Sturmian bounds for He₂H₆⁹⁺ as a piece of the simple cubic lattice

Nuclei 1–8, of charges 2, 1, 1, 1, 1, 1, 2, 1, are fixed at (0,0,1), (0,1,1), (1,1,0), (1,1,1), (1,1,2), (1,2,1), (2,0,1) and (2,1,1), in units of 1.2. An electron in ℝ³, at distances r₁, …, r₈ from them, has H = −½Δ − 2/r₁ − 1/r₂ − … − 1/r₆ − 2/r₇ − 1/r₈ in atomic units. We enclose its ground energy E.

Bounds are rounded outwards (lower ones down, upper ones up), and the ratios Mv/v up for E's lower bound and down for its upper one. Gaps and percentages of −E come from the printed bounds.

The point group C₂v makes the sites within {1,7}, {2,8} and {3,5} equivalent. The table gives the distances Rᵢⱼ, the potential of the other charges Zⱼ, and ⟨H⟩ (rounded up) in each nucleus's own 1s orbital. Distances, overlaps and matrices are shown rounded, but used unrounded.
site | to 1 | to 2 | to 3 | to 4 | to 5 | to 6 | to 7 | to 8 | Σ Zⱼ/Rᵢⱼ | 1s energy
1 | 0 | 1.2 | 2.08 | 1.70 | 2.08 | 2.68 | 2.4 | 2.68 | 3.96 | −5.93
2 | 1.2 | 0 | 1.70 | 1.2 | 1.70 | 1.70 | 2.68 | 2.4 | 5.43 | −5.24
3 | 2.08 | 1.70 | 0 | 1.2 | 2.4 | 1.70 | 2.08 | 1.70 | 4.94 | −5.01
4 | 1.70 | 1.2 | 1.2 | 0 | 1.2 | 1.2 | 1.70 | 1.2 | 6.52 | −5.97
6 | 2.68 | 1.70 | 1.70 | 1.2 | 1.70 | 0 | 2.68 | 1.70 | 4.68 | −4.77
Site 4 gives E ≤ −5.97, and merging all 10 units of charge gives E ≥ −50.

In the inner product of −½Δ + k²/2, k/rᵢ = Σₙ Pᵢₙ/n, where Pᵢₙ projects on the n² Sturmians of shell n about site i (hydrogen orbitals, all with exponent k). So H ≥ −k²/2 exactly when K = Σ ZᵢPᵢₙ/n is at most k (Birman–Schwinger). Past shell N, replacing 1/n by 1/(N+1) raises K and gives a lower bound on E, while replacing it by 0 gives an upper bound. As Σₙ Pᵢₙ = 1, either leaves a finite matrix.

For N = 1, K ≤ 5 + ½Σ ZᵢPᵢ₁, and that sum's nonzero eigenvalues are those of Mᵢⱼ = S(Rᵢⱼ)Zⱼ, with the overlap S(R) = (1+kR)e^(−kR). For a positive v, the top one lies between the least and greatest (Mv)ᵢ/vᵢ (Collatz–Wielandt). At k = 6.1, S(1.2) = 0.0055 and the rest are under 0.0005. With v = 1 the greatest ratio is 2.006. So K ≤ 5 + 2.006/2 ≤ 6.1, and E ≥ −18.605.
For the upper bound, K ≥ Σ ZᵢPᵢ₁. At k = 2.3, S(1.2) = 0.238, S(1.70) = 0.099, S(2.08) = 0.049, S(2.4) = 0.026 and S(2.68) = 0.015. Here are M, with its columns summed over equivalent sites, and a v:
M | 1,7 | 2,8 | 3,5 | 4 | 6 | v | Mv/v
1 | 2.052 | 0.253 | 0.097 | 0.099 | 0.015 | 12 | 2.301
2 | 0.506 | 1.026 | 0.198 | 0.238 | 0.099 | 7 | 2.320
3 | 0.194 | 0.198 | 1.026 | 0.238 | 0.099 | 4 | 2.504
4 | 0.396 | 0.476 | 0.476 | 1 | 0.238 | 8 | 2.337
6 | 0.060 | 0.198 | 0.198 | 0.238 | 1 | 3 | 2.599
So K reaches 2.301 ≥ 2.3, and E ≤ −2.645.

More shells, with k tuned, give these bounds in interval arithmetic. Only functions invariant under C₂v are needed, as the ground state is positive.
N | functions | tail 10/(N+1) | lower | upper | gap/(−E) | time
1 | 5 | 5 | −18.1 | −2.6 | 227% | 20 ms
2 | 18 | 10/3 | −11.0 | −3.9 | 104% | 20 ms
3 | 44 | 5/2 | −8.18 | −5.28 | 42% | 20 ms
4 | 86 | 2 | −7.16 | −6.25 | 13% | 30 ms
6 | 236 | 10/7 | −6.89 | −6.77 | 1.8% | 60 ms
8 | 500 | 10/9 | −6.857 | −6.811 | 0.67% | 0.2 s
12 | 1498 | 10/13 | −6.845 | −6.830 | 0.22% | 2.0 s
13 | 1869 | 5/7 | −6.843 | −6.831 | 0.18% | 3.2 s
From N = 8 to 13 the gap falls like N^−2.8. The upper bound passes site 4's −5.97 by N = 4. An uncertified Ritz calculation in 398 Gaussians gives −6.838.

A cut only misprices the weight beyond it. Here, uncertified, are the N = 13 trial state's weights ⟨Pᵢₙ⟩ in percent, the Gaussians' ⟨1/rᵢ⟩ = −∂E/∂Zᵢ, and the same derivative of the N = 2 lower bound.
site | n=1 | 2 | 3 | 4 | 5 | 6 | n>6 | ⟨1/rᵢ⟩ | at N=2
1 | 9.1 | 12.3 | 20.9 | 27.2 | 20.2 | 6.6 | 3.7 | 0.763 | 3.09
2 | 7.8 | 21.4 | 30.7 | 22.7 | 9.7 | 3.5 | 4.2 | 0.815 | 1.56
3 | 4.1 | 16.3 | 33.8 | 30.8 | 9.7 | 1.9 | 3.4 | 0.736 | 1.55
4 | 32.0 | 37.0 | 19.1 | 6.7 | 2.6 | 1.0 | 1.6 | 1.29 | 1.55
6 | 2.4 | 11.2 | 27.8 | 32.2 | 15.9 | 4.2 | 6.3 | 0.649 | 1.55
So ⟨−½Δ⟩ ≈ −6.838 + 4×0.763 + 2×0.815 + 2×0.736 + 1.29 + 0.649 ≈ 1.3. Cutting only some sites from 8 shells to 2 drops the lower bound from −6.857 to −7.638 for {1,7} (11% of −E), −7.190 for {3,5} (4.9%), −7.136 for {2,8} (4.1%), −7.056 for {6} (2.9%) and −6.912 for {4} (0.81%).

Multiplying every length by t, at N = 8, with the nuclear repulsion U ≥ 23.90/t:
t | E | gap/(−E) | E + U at least
0.25 | [−19.236, −19.221] | 0.078% | 76.3
0.5 | [−11.831, −11.810] | 0.18% | 35.9
0.75 | [−8.640, −8.610] | 0.35% | 23.2
1 | [−6.857, −6.811] | 0.68% | 17.0
1.25 | [−5.734, −5.652] | 1.5% | 13.3
1.5 | [−5.03, −4.84] | 3.9% | 10.9
2 | [−4.45, −3.77] | 18% | 7.50
E rises with t (Lieb–Simon), so each row's lower bound holds out to the next, starting from −50 at t = 0. That keeps E + U above He⁺'s −2 for all t ≤ 2.